A strict-correlation bound on the ground state of four electrons hopping on 10 sites of a triangular lattice

A finite lattice model has four spin-polarized electrons, at most one per site. Along two unit vectors at 60°, the sites are A (2,0), B (3,0), C (4,0), D (1,1), E (2,1), F (3,1), G (1,2), H (2,2), J (0,3), K (1,3):

   A B C
  D E F
   G H
  J K

The Coulomb pair energy 36/r is rounded to w = 36, 21, 18, 14, 12, 10 at squared distances r² = 1, 3, 4, 7, 9, 13. A neutralizing background, −(2/5)Σ_j w_ij, gives the rounded site energies v = A −86, B −92, C −72, D −88, E −110, F −94, G −102, H −97, J −73, K −82. With n_i counting the particles on site i, the Hamiltonian is Ĥ = T + Σ v_i n_i + W, where W is the total repulsion and T hops with amplitude −t = −15 along the bonds AB, AD, AE, BC, BE, BF, CF, DE, DG, EF, EG, EH, FH, GH, GJ, GK, HK, JK. E₀ is its lowest eigenvalue.

Bounds are rounded outwards (lower ones down, upper ones up). Gaps come from the printed numbers.

The pair energies are
   B  C  D  E  F  G  H  J  K
A 36 18 36 36 21 21 18 14 14
B    36 21 36 36 18 21 12 14
C       14 21 36 14 18 10 12
D          36 18 36 21 21 18
E             36 36 36 18 21
F                21 36 14 18
G                   36 36 36
H                      21 36
J                         36

Upper bounds. Without hopping, a best configuration (list of occupied sites) is AFGK, with repulsion 21 + 21 + 14 + 21 + 18 + 36 = 131 and site energy −364, so E₀ ≤ −233. A trial vector from diagonalizing 210 states gives E₀ ≤ −339.67, with ⟨n⟩ = A 0.40, B 0.42, C 0.39, D 0.38, E 0.34, F 0.38, G 0.31, H 0.54, J 0.51, K 0.33. Gaps are relative to the 106.67 that hopping gains.

Lower bounds. For any potential u, Ĥ = (T + Σ (v_i + u_i) n_i) + (W − Σ u_i n_i). The first part describes free fermions, and is at least the sum of its lowest filled levels, which are rounded down here. The second is classical, and is at least its minimum over the 210 configurations.
1. Take u = 0. The filled levels sum to −157.70 − 123.46 − 109.81 − 93.45 = −484.42. The classical minimum is 99, at ACHJ. So E₀ ≥ −385.42 (gap 43%).
2. Take u = −v, which leaves bare hopping. The filled levels sum to −59.72 − 33.85 − 20.48 − 6.15 = −120.20. The classical minimum is 131 − 364 = −233, at AFGK (tied with BDHJ). So E₀ ≥ −353.20 (gap 13%).
3. Take the mean field of the trial occupations, Σ_{j≠i} w_ij ⟨n_j⟩, rounded and shifted: u = (16, 22, 4, 19, 44, 28, 37, 23, 0, 18). The filled levels sum to −127.83 − 102.01 − 89.19 − 77.59 = −396.62. The classical minimum is 131 − 99 = 32, at AFGK. So E₀ ≥ −364.62 (gap 23%).
4. Maximize over u, which is Kohn–Sham theory with the strictly correlated functional, and round: u = (14, 22, 2, 14, 41, 24, 28, 21, 0, 5). The filled levels sum to −131.97 − 106.77 − 92.92 − 79.12 = −410.78. The classical minimum is 117 − 57 = 60, at ACEJ (tied with 9 others). So E₀ ≥ −350.78 (gap 10%).

Before u is rounded, mixtures of the free ground states and of the classical minima share one density, A 0.36, B 0.39, C 0.36, D 0.40, E 0.32, F 0.37, G 0.33, H 0.57, J 0.49, K 0.39 (uncertified; rounding makes them total 3.98). The determinant of the filled levels is itself a trial state, with energy at most −337.9. The gap of 11.11 has two sources: the trial vector lies 1.36 above step 4's sum of levels and 9.75 above its classical minimum. Eight of the vector's likeliest configurations are
configuration | repulsion W | Σu | W − Σu above its minimum | probability
BDHJ | 21 + 21 + 12 + 21 + 21 + 21 = 117 | 57 | 0 | 0.045
ACHJ | 18 + 18 + 14 + 18 + 10 + 21 = 99 | 37 | 2 | 0.035
CDHJ | 14 + 18 + 10 + 21 + 21 + 21 = 105 | 37 | 8 | 0.029
ABHJ | 36 + 18 + 14 + 21 + 12 + 21 = 122 | 57 | 5 | 0.027
BDHK | 21 + 21 + 14 + 21 + 18 + 36 = 131 | 62 | 9 | 0.027
CEHJ | 21 + 18 + 10 + 36 + 18 + 21 = 124 | 64 | 0 | 0.024
AFHJ | 21 + 18 + 14 + 36 + 14 + 21 = 124 | 59 | 5 | 0.024
ACHK | 18 + 18 + 14 + 18 + 12 + 36 = 116 | 42 | 14 | 0.020

Changing the hopping, with u optimized anew and each gap relative to that hopping's gain:
t | E₀ ≥, with u = 0 | E₀ ≥, best u | E₀ ≤ | gap
1 | −304.9 | −240.05 | −234.64 | 330%
2 | −307.2 | −247.67 | −239.81 | 115%
8 | −336.5 | −294.96 | −284.42 | 20%
15 | −385.5 | −350.78 | −339.67 | 10%
20 | −423.5 | −390.72 | −379.45 | 7.7%
80 | −899.9 | −871.18 | −859.48 | 1.9%